# Anderson's bound from overlapping clusters, with boundary terms: 8 electrons in 5 orbitals of ozone

Ozone (O₃, SMILES O=[O+][O-], with its heavy atoms numbered from the left). It lies in the yz plane. Bond lengths in Å: O1–O2, O2–O3 1.24. We keep 8 electrons in 5 atom-centred combinations of RHF/cc-pVDZ orbitals, and freeze the other 16. They are 1 = px(O1), 2 = px(O2), 3 = px(O3), 4 = p(O1), 5 = p(O3). Only the Coulomb integrals (pp|qq) and the larger exchange integrals (pq|pq) are kept, and the mean field of the others is included in h. Off-diagonal elements of h that are smaller than 30 millihartree are dropped.

H = Σ h_pq E_pq + ½ Σ (pq|rs) (E_pq E_rs − δ_qr E_ps), where E_pq = a†_p↑ a_q↑ + a†_p↓ a_q↓. It is defined by these rounded integrals, in units of 10 millihartree, with h_pq = h_qp and (pq|rs) = (qp|rs) = (rs|pq). Any others are zero.
h11 = −366, h22 = −361, h33 = −366, h44 = −369, h55 = −369, h12 = −14, h23 = −14
(11|11) = 80, (11|22) = 39, (11|33) = 24, (11|44) = 72, (11|55) = 25, (22|22) = 85, (22|33) = 39, (22|44) = 38, (22|55) = 38, (33|33) = 80, (33|44) = 25, (33|55) = 72, (44|44) = 80, (44|55) = 26, (55|55) = 80
(14|14) = 4, (35|35) = 4

Proved bounds are rounded outwards, and the gaps between them come from the printed numbers. Means, estimates and other approximate numbers below are rounded one at a time, so a list of them can miss its exact total in the last digit, and one that shows as zero may just be small. The bounds and gains that are used to compare choices come from unrounded coefficients, so a proof with rounded ones can differ from them. Choices that are combined are tuned again together, so their gains do not simply add.

The aim is to bound the lowest energy E of 8 electrons from below. If H is a sum of terms H_c on small clusters, and each has the lowest level e_c, then every H_c − e_c is a sum of squares, and E ≥ Σ e_c. Let z1 = E_11 − 1 be the excess of electrons in orbital 1, S1 its spin, T12 = E_12 + E_21 a hop and P12 = (E_12² + E_21²)/2 a pair hop, and so on.

## A trial state

For an upper bound use a Gutzwiller state ψ. Start from the determinant with these molecular orbitals, given as unnormalized combinations of orbitals 1 to 5:
two electrons in each of (50, 17, −5, 0, 0), (−5, 17, 50, 0, 0), (0, 0, 0, 1, 0) and (0, 0, 0, 0, 1)
Expand it in occupations of the original orbitals, and multiply each term by g_p for every doubly occupied p, with g = (0.25, 0.95, 0.25, 1, 1).
Summing exactly over its determinants gives ⟨z⟩ ≈ (0.28, 0.45, 0.28, 1.00, 1.00) and E ≤ −1737.83.

## Making H short-ranged

Choose a few clusters so that every hop and exchange integral lies in one, preferring those whose couplings are strong and share an orbital: A = {1, 2, 3, 4} and B = {1, 2, 3, 5}. We allow at most three clusters of four orbitals, and stop sooner if an extra one would add little in that respect.
In terms of the z, H has the constant −1437, the linear terms −168 z1 − 164.5 z2 − 168 z3 − 170 z4 − 170 z5, and the repulsion ½ Σ J_pq z_p z_q, with J_pq = (pp|qq) − ½ (pq|pq) for p ≠ q and J_pp = (pp|pp). An exchange integral also contributes (pq|pq)(P_pq − 2 S_p·S_q). The repulsion reaches beyond the clusters, so split it into a part that fits inside them and a long-ranged part W(z) that is a sum of squares when the charges add up to zero. The more is kept inside, the less is lost with W. Tuned numerically for clusters that share each term equally, and rounded, the part inside is
14.8 z1² + 31.9 z2² + 14.8 z3² − 5.1 z4² − 5.1 z5² + 10 z1 z2 + 0.6 z1 z3 + 1.7 z1 z4 − 1.7 z1 z5 + 10 z2 z3 − 1.6 z2 z4 − 1.6 z2 z5 − 1.7 z3 z4 + 1.7 z3 z5
Exact elimination shows that the rest, W, is nonnegative for charges that add up to zero. So W(z − m) ≥ 0 for m = (0.3, 0.4, 0.3, 1, 1), which is near ⟨z⟩ and has the same sum as z. Dropping that square leaves W(z) − W(z − m), which has at most a constant and terms that are linear in z. Since Σ z = 3, we can also take a tuned chemical potential μ = −9.8 from every linear term and put it in the constant, which matters because the number of electrons in a cluster is not fixed. Then
H ≥ −1686.578 − 29.46 z1 − 49.62 z2 − 29.46 z3 + 0.34 z4 + 0.34 z5 + 14.8 z1² + 31.9 z2² + 14.8 z3² − 5.1 z4² − 5.1 z5² + 10 z1 z2 + 0.6 z1 z3 + 1.7 z1 z4 − 1.7 z1 z5 + 10 z2 z3 − 1.6 z2 z4 − 1.6 z2 z5 − 1.7 z3 z4 + 1.7 z3 z5 − 14 T12 − 8 S1·S4 + 4 P14 − 14 T23 − 8 S3·S5 + 4 P35

## Equal shares

Divide each term about equally among the clusters that contain it:
HA = −14.7 z1 − 24.8 z2 − 14.7 z3 + 0.34 z4 + 7.4 z1² + 15.9 z2² + 7.4 z3² − 5.1 z4² + 5 z1 z2 − 7 T12 + 0.3 z1 z3 + 1.7 z1 z4 − 8 S1·S4 + 4 P14 + 5 z2 z3 − 7 T23 − 1.6 z2 z4 − 1.7 z3 z4
HB = −14.76 z1 − 24.82 z2 − 14.76 z3 + 0.34 z5 + 7.4 z1² + 16 z2² + 7.4 z3² − 5.1 z5² + 5 z1 z2 − 7 T12 + 0.3 z1 z3 − 1.7 z1 z5 + 5 z2 z3 − 7 T23 − 1.6 z2 z5 + 1.7 z3 z5 − 8 S3·S5 + 4 P35

| cluster | lowest level, rounded down, with its three best numbers of electrons |
| --- | --- |
| A | −28.32 with 4 (singlet); −28.38 with 6 (singlet); −28.37 with 7 (doublet) |
| B | −28.34 with 5 (doublet); −28.38 with 6 (singlet); −28.42 with 7 (doublet) |

So E ≥ −1686.578 − 28.38 − 28.42 = −1743.378.

## Where the clusters disagree

The bound can be low because we dropped a square, or because the separate ground states of the clusters fail to fit together into one state of all the electrons. To fit, they must at least agree about the orbitals that they share. We compare seven types of operator on those orbitals: charges, squared charges, products of charges, hops, spin couplings, pair hops and hops times charges, by which we mean (z_p + z_q) T_pq. Here are the means in those ground states, for up to three operators of each type, on which they differ most.

| operator | in each cluster | in ψ |
| --- | --- | --- |
| z1 | 0.19 in A, 0.84 in B | 0.28 |
| z2 | 0.34 in A, 0.47 in B | 0.45 |
| z3 | 0.49 in A, 0.69 in B | 0.28 |
| z1² | 0.33 in A, 0.84 in B | 0.31 |
| z3² | 0.52 in A, 0.69 in B | 0.31 |
| z1 z2 | −0.10 in A, 0.31 in B | −0.05 |
| T12 | 1.33 in A, 0.59 in B | 1.11 |
| S1·S2 | −0.28 in A, 0.00 in B | −0.17 |
| P12 | 0.13 in A, 0.00 in B | 0.05 |
| (z1 + z2) T12 | 0.46 in A, 0.59 in B | 0.65 |
| z1 z3 | −0.02 in A, 0.53 in B | 0.02 |
| T13 | −1.13 in A, −0.45 in B | −0.92 |
| S1·S3 | −0.23 in A, 0.00 in B | −0.35 |
| P13 | 0.07 in A, 0.00 in B | 0.03 |
| (z1 + z3) T13 | −0.51 in A, −0.45 in B | −0.45 |
| z2 z3 | 0.00 in A, 0.16 in B | −0.05 |
| T23 | 1.11 in A, 0.81 in B | 1.11 |
| S2·S3 | −0.13 in A, 0.00 in B | −0.17 |
| P23 | 0.07 in A, 0.00 in B | 0.05 |
| (z2 + z3) T23 | 0.66 in A, 0.81 in B | 0.65 |

Adding x times an operator to one cluster and taking it from another leaves the sum unchanged. To first order it raises the bound by x times the difference of the means, so it should be added where its mean is larger. But that holds only until another level of a cluster becomes its lowest, which can be almost at once, as tuning μ tends to leave two levels nearly tied. So the means are only a guide. Even operators that aren't in H can be moved.

Here is the bound when some types of operator may be moved in the best way, with μ and the split of the repulsion tuned again each time (computed, not proved). With exactly equal shares it is about −1743.31, and all the types together would give about −1737.91. To find which of them matter, add them one at a time, best first. Stop at four, or once all the rest would gain less than 1 millihartree or 8% of the remaining gap to the upper bound. Besides rounding, two things can make a proof fall short of these bounds: its tuning favours small coefficients, and leaves W a safety margin.

Alone: charges, −1737.91; squared charges, −1741.34; products of charges, −1742.80; hops, −1742.78; spin couplings, −1741.59; pair hops, −1742.75; hops times charges, −1742.61. Take the charges.

## A second bound

Tuned again for that choice, and rounded, the part inside is
19.9 z1² + 23.5 z2² + 19.9 z3² + 11.8 z4² + 11.8 z5² − 16.1 z1 z3 + 30.6 z1 z4 − 13.9 z1 z5 − 13.9 z3 z4 + 30.6 z3 z5
Exact elimination shows that the new W is also nonnegative for charges that add up to zero. With the same m, and μ = −13.9,
H ≥ −1658.107 − 36.11 z1 − 36 z2 − 36.11 z3 − 35.01 z4 − 35.01 z5 + 19.9 z1² + 23.5 z2² + 19.9 z3² + 11.8 z4² + 11.8 z5² − 16.1 z1 z3 + 30.6 z1 z4 − 13.9 z1 z5 − 13.9 z3 z4 + 30.6 z3 z5 − 14 T12 − 8 S1·S4 + 4 P14 − 14 T23 − 8 S3·S5 + 4 P35

Letting the charges move, and rounding, gives
HA = −40.3 z1 − 18 z2 + 4.2 z3 − 35.01 z4 + 9.9 z1² + 11.8 z2² + 9.9 z3² + 11.8 z4² − 7 T12 − 8.1 z1 z3 + 30.6 z1 z4 − 8 S1·S4 + 4 P14 − 7 T23 − 13.9 z3 z4
HB = 4.19 z1 − 18 z2 − 40.31 z3 − 35.01 z5 + 10 z1² + 11.7 z2² + 10 z3² + 11.8 z5² − 7 T12 − 8 z1 z3 − 13.9 z1 z5 − 7 T23 + 30.6 z3 z5 − 8 S3·S5 + 4 P35

| cluster | lowest level, rounded down, with its three best numbers of electrons |
| --- | --- |
| A | −40 with 5 (doublet); −39.98 with 6 (triplet); −40 with 7 (doublet) |
| B | −39.93 with 5 (doublet); −39.94 with 6 (triplet); −39.85 with 7 (doublet) |

So E ≥ −1658.107 − 40 − 39.94 = −1738.047.

The lower bound is at most 0.22 below the upper bound. Evaluating each nonnegative part in ψ shows where that slack lies.

| part | slack |
| --- | --- |
| the dropped square W(z − m) | 0.04 |
| cluster A, above its lowest level | 0.11 |
| cluster B, above its lowest level | 0.06 |
| rounding of the total and of the rows above | 0.01 |

## Result

So, rounding outwards, −1738.05 ≤ E ≤ −1737.83 is proved for this Hamiltonian. The window is 0.22 wide (about 2.2 millihartree). Diagonalizing in floating point gives E ≈ −1737.91, which isn't part of the proof.

# The same method for 4 electrons in 5 orbitals of methylborane with its B–H7 bond stretched to 2.00 Å

Methylborane (CH₅B, SMILES CB), with its B–H7 bond stretched from 1.17 to 2.00 Å. Bond lengths in Å: C–B 1.56. We keep 4 electrons in 5 atom-centred combinations of RHF/6-31G orbitals, and freeze the other 12. They are 1 = sp(C→B), 2 = sp(B→C), 3 = sp(B→H7), 4 = s(H7), 5 = p(B). Only the Coulomb integrals (pp|qq) and the larger exchange integrals (pq|pq) are kept, and the mean field of the others is included in h. Off-diagonal elements of h that are smaller than 40 millihartree are dropped.

H = Σ h_pq E_pq + ½ Σ (pq|rs) (E_pq E_rs − δ_qr E_ps), where E_pq = a†_p↑ a_q↑ + a†_p↓ a_q↓. It is defined by these rounded integrals, in units of 5 millihartree, with h_pq = h_qp and (pq|rs) = (qp|rs) = (rs|pq). Any others are zero.
h11 = −294, h22 = −283, h33 = −277, h44 = −239, h55 = −258, h12 = −82, h23 = −11, h34 = −28
(11|11) = 160, (11|22) = 93, (11|33) = 63, (11|44) = 37, (11|55) = 68, (22|22) = 128, (22|33) = 95, (22|44) = 48, (22|55) = 97, (33|33) = 111, (33|44) = 65, (33|55) = 90, (44|44) = 134, (44|55) = 48, (55|55) = 96
(23|23) = 9, (25|25) = 12, (35|35) = 9

The aim is to bound the lowest energy E of 4 electrons from below.

## A trial state

For an upper bound use a Gutzwiller state ψ. Start from the determinant with these molecular orbitals, given as unnormalized combinations of orbitals 1 to 5:
two electrons in each of (50, 36, 2, −1, 0) and (−1, 2, 26, 50, 0)
Expand it in occupations of the original orbitals, and multiply each term by g_p for every doubly occupied p, with g = (0.75, 1, 1, 0.4, 1).
Summing exactly over its determinants gives ⟨z⟩ ≈ (0.16, −0.16, −0.12, 0.11, −1.00) and E ≤ −875.17.

## Making H short-ranged

Choose a few clusters so that every hop and exchange integral lies in one, preferring those whose couplings are strong and share an orbital: A = {1, 2, 3}, B = {1, 2, 5}, C = {2, 3, 4} and D = {2, 3, 5}. We allow at most four clusters of three orbitals, and stop sooner if an extra one would add little in that respect.
In terms of the z, H has the constant −662, the linear terms 47 z1 + 103.5 z2 + 82.5 z3 + 26 z4 + 82.5 z5, and the repulsion ½ Σ J_pq z_p z_q, with J_pq = (pp|qq) − ½ (pq|pq) for p ≠ q and J_pp = (pp|pp). An exchange integral also contributes (pq|pq)(P_pq − 2 S_p·S_q). The repulsion reaches beyond the clusters, so split it into a part that fits inside them and a long-ranged part W(z) that is a sum of squares when the charges add up to zero. Tuned numerically for clusters that share each term equally, and rounded, the part inside is
52.7 z1² + 1.7 z2² + 0.4 z3² + 45.9 z4² + 15.3 z5² + 3.5 z1 z2 − 9.5 z1 z3 + 9 z1 z5 − 17.9 z2 z3 − 25 z2 z4 − 3.2 z2 z5 − 11.1 z3 z4 + 2.5 z3 z5
Exact elimination shows that the rest, W, is nonnegative for charges that add up to zero. So W(z − m) ≥ 0 for m = (0.2, −0.2, −0.1, 0.1, −1), which is near ⟨z⟩ and has the same sum as z. Dropping that square leaves W(z) − W(z − m), which has at most a constant and terms that are linear in z. Since Σ z = −1, we can also take a tuned chemical potential μ = −11.9 from every linear term and put it in the constant, which matters because the number of electrons in a cluster is not fixed. Then
H ≥ −693.343 − 10.63 z1 + 10.64 z2 + 0.81 z3 − 20.69 z4 + 18.46 z5 + 52.7 z1² + 1.7 z2² + 0.4 z3² + 45.9 z4² + 15.3 z5² + 3.5 z1 z2 − 9.5 z1 z3 + 9 z1 z5 − 17.9 z2 z3 − 25 z2 z4 − 3.2 z2 z5 − 11.1 z3 z4 + 2.5 z3 z5 − 82 T12 − 11 T23 − 18 S2·S3 + 9 P23 − 24 S2·S5 + 12 P25 − 28 T34 − 18 S3·S5 + 9 P35

## Equal shares

Divide each term about equally among the clusters that contain it:
HA = −5.3 z1 + 2.7 z2 + 0.3 z3 + 26.4 z1² + 0.4 z2² + 0.1 z3² + 1.8 z1 z2 − 41 T12 − 9.5 z1 z3 − 6 z2 z3 − 3.7 T23 − 6 S2·S3 + 3 P23
HB = −5.33 z1 + 2.7 z2 + 9.2 z5 + 26.3 z1² + 0.4 z2² + 7.7 z5² + 1.7 z1 z2 − 41 T12 + 9 z1 z5 − 1.6 z2 z5 − 12 S2·S5 + 6 P25
HC = 2.7 z2 + 0.3 z3 − 20.69 z4 + 0.4 z2² + 0.1 z3² + 45.9 z4² − 6 z2 z3 − 3.7 T23 − 6 S2·S3 + 3 P23 − 25 z2 z4 − 11.1 z3 z4 − 28 T34
HD = 2.54 z2 + 0.21 z3 + 9.26 z5 + 0.5 z2² + 0.2 z3² + 7.6 z5² − 5.9 z2 z3 − 3.6 T23 − 6 S2·S3 + 3 P23 − 1.6 z2 z5 − 12 S2·S5 + 6 P25 + 2.5 z3 z5 − 18 S3·S5 + 9 P35

| cluster | lowest level, rounded down, with its three best numbers of electrons |
| --- | --- |
| A | −71.06 with 2 (singlet); −71.04 with 3 (doublet); −71 with 4 (singlet) |
| B | −73.54 with 2 (singlet); −70.94 with 3 (doublet); −53.68 with 4 (singlet) |
| C | −37.11 with 2 (singlet); −36.12 with 3 (doublet); −37.02 with 4 (singlet) |
| D | −8.71 with 0 (singlet); −8.87 with 2 (singlet); −9 with 3 (quartet) |

So E ≥ −693.343 − 71.06 − 73.54 − 37.11 − 9 = −884.053.

## Where the clusters disagree

The bound can be low because we dropped a square, or because the separate ground states of the clusters fail to fit together into one state of all the electrons. Here are the means in those ground states, for up to three operators of each type, on which they differ most.

| operator | in each cluster | in ψ |
| --- | --- | --- |
| z2 | −0.04 in A, −0.16 in B, −0.98 in C, 0.00 in D | −0.16 |
| z3 | −0.99 in A, −0.02 in C, 0.00 in D | −0.12 |
| z5 | −1.00 in B, 0.00 in D | −1.00 |
| z2² | 0.43 in A, 0.44 in B, 0.98 in C, 0.00 in D | 0.45 |
| z3² | 0.99 in A, 0.28 in C, 0.00 in D | 0.30 |
| z5² | 1.00 in B, 0.00 in D | 1.00 |
| z2 z3 | 0.04 in A, 0.01 in C, 0.00 in D | 0.01 |
| T23 | 0.16 in A, 0.25 in C, 0.00 in D | 0.17 |
| S2·S3 | 0.00 in A, 0.00 in C, 0.25 in D | 0.00 |
| (z2 + z3) T23 | −0.10 in A, −0.21 in C, 0.00 in D | −0.04 |
| z2 z5 | 0.16 in B, 0.00 in D | 0.16 |
| S2·S5 | 0.00 in B, 0.25 in D | 0.00 |

Here is the bound when some types of operator may be moved in the best way, with μ and the split of the repulsion tuned again each time (computed, not proved). With exactly equal shares it is about −883.92, and all the types together would give about −875.94.

Alone: charges, −879.57; squared charges, −880.56; products of charges, −882.91; hops, −883.77; spin couplings, −883.10; pair hops, −883.84; hops times charges, −883.62. Take the charges.

Adding next: squared charges, −878.79; products of charges, −879.43; hops, −877.68; spin couplings, −879.50; pair hops, −879.52; hops times charges, −879.36. Take the hops.

Adding next: squared charges, −877.15; products of charges, −877.25; spin couplings, −876.84; pair hops, −877.28; hops times charges, −877.66. Take the spin couplings.

Adding next: squared charges, −876.36; products of charges, −876.67; pair hops, −876.40; hops times charges, −876.80. Take the squared charges.

## A second bound

Tuned again for that choice, and rounded, the part inside is
44.3 z1² + 10 z2² + 7 z3² + 55.6 z4² + 8.4 z5² + 3.4 z1 z2 − 11.4 z1 z3 − 5.1 z1 z5 − 2.1 z2 z3 − 7.2 z2 z4 − 0.3 z2 z5 + 5.2 z3 z4 + 0.2 z3 z5
Exact elimination shows that the new W is also nonnegative for charges that add up to zero. With the same m, and μ = −22.5,
H ≥ −686.475 − 10.98 z1 + 27.28 z2 + 12.34 z3 − 6.84 z4 + 18.43 z5 + 44.3 z1² + 10 z2² + 7 z3² + 55.6 z4² + 8.4 z5² + 3.4 z1 z2 − 11.4 z1 z3 − 5.1 z1 z5 − 2.1 z2 z3 − 7.2 z2 z4 − 0.3 z2 z5 + 5.2 z3 z4 + 0.2 z3 z5 − 82 T12 − 11 T23 − 18 S2·S3 + 9 P23 − 24 S2·S5 + 12 P25 − 28 T34 − 18 S3·S5 + 9 P35

Letting the charges, hops, spin couplings and squared charges move, and rounding, gives
HA = −4.5 z1 + 22.8 z2 + 1.5 z3 + 22.1 z1² + 6.4 z2² + 0.3 z3² + 1.7 z1 z2 − 69.8 T12 + 20.7 S1·S2 − 11.4 z1 z3 − 0.7 z2 z3 − 8 T23 − 13.7 S2·S3 + 3 P23
HB = −6.48 z1 + 3.4 z2 + 1.7 z5 + 22.2 z1² + 2.9 z2² − 0.8 z5² + 1.7 z1 z2 − 12.2 T12 − 20.7 S1·S2 − 5.1 z1 z5 − 0.1 z2 z5 − 12 S2·S5 + 6 P25
HC = 0.6 z2 + 9.4 z3 − 6.84 z4 + 0.2 z2² + 4.9 z3² + 55.6 z4² − 0.7 z2 z3 − 2.8 T23 − 4.2 S2·S3 + 3 P23 − 7.2 z2 z4 + 5.2 z3 z4 − 28 T34
HD = 0.48 z2 + 1.44 z3 + 16.73 z5 + 0.5 z2² + 1.8 z3² + 9.2 z5² − 0.7 z2 z3 − 0.2 T23 − 0.1 S2·S3 + 3 P23 − 0.2 z2 z5 − 12 S2·S5 + 6 P25 + 0.2 z3 z5 − 18 S3·S5 + 9 P35

| cluster | lowest level, rounded down, with its three best numbers of electrons |
| --- | --- |
| A | −138.28 with 2 (singlet); −138.31 with 3 (doublet); −138.32 with 4 (singlet) |
| B | −8.19 with 1 (doublet); −8.23 with 2 (singlet); −8.36 with 3 (doublet) |
| C | −35.84 with 2 (singlet); −35.91 with 3 (doublet); −35.89 with 4 (singlet) |
| D | −7.85 with 0 (singlet); −7.77 with 1 (doublet); −7.68 with 2 (singlet) |

So E ≥ −686.475 − 138.32 − 8.36 − 35.91 − 7.85 = −876.915.

The lower bound is at most 1.75 below the upper bound.

| part | slack |
| --- | --- |
| the dropped square W(z − m) | 0.15 |
| cluster A, above its lowest level | 0.31 |
| cluster B, above its lowest level | 0.31 |
| cluster C, above its lowest level | 0.16 |
| cluster D, above its lowest level | 0.81 |
| rounding of the total and of the rows above | 0.01 |

## Result

So, rounding outwards, −876.92 ≤ E ≤ −875.17 is proved for this Hamiltonian. The window is 1.75 wide (about 8.8 millihartree). Diagonalizing in floating point gives E ≈ −875.71, which isn't part of the proof.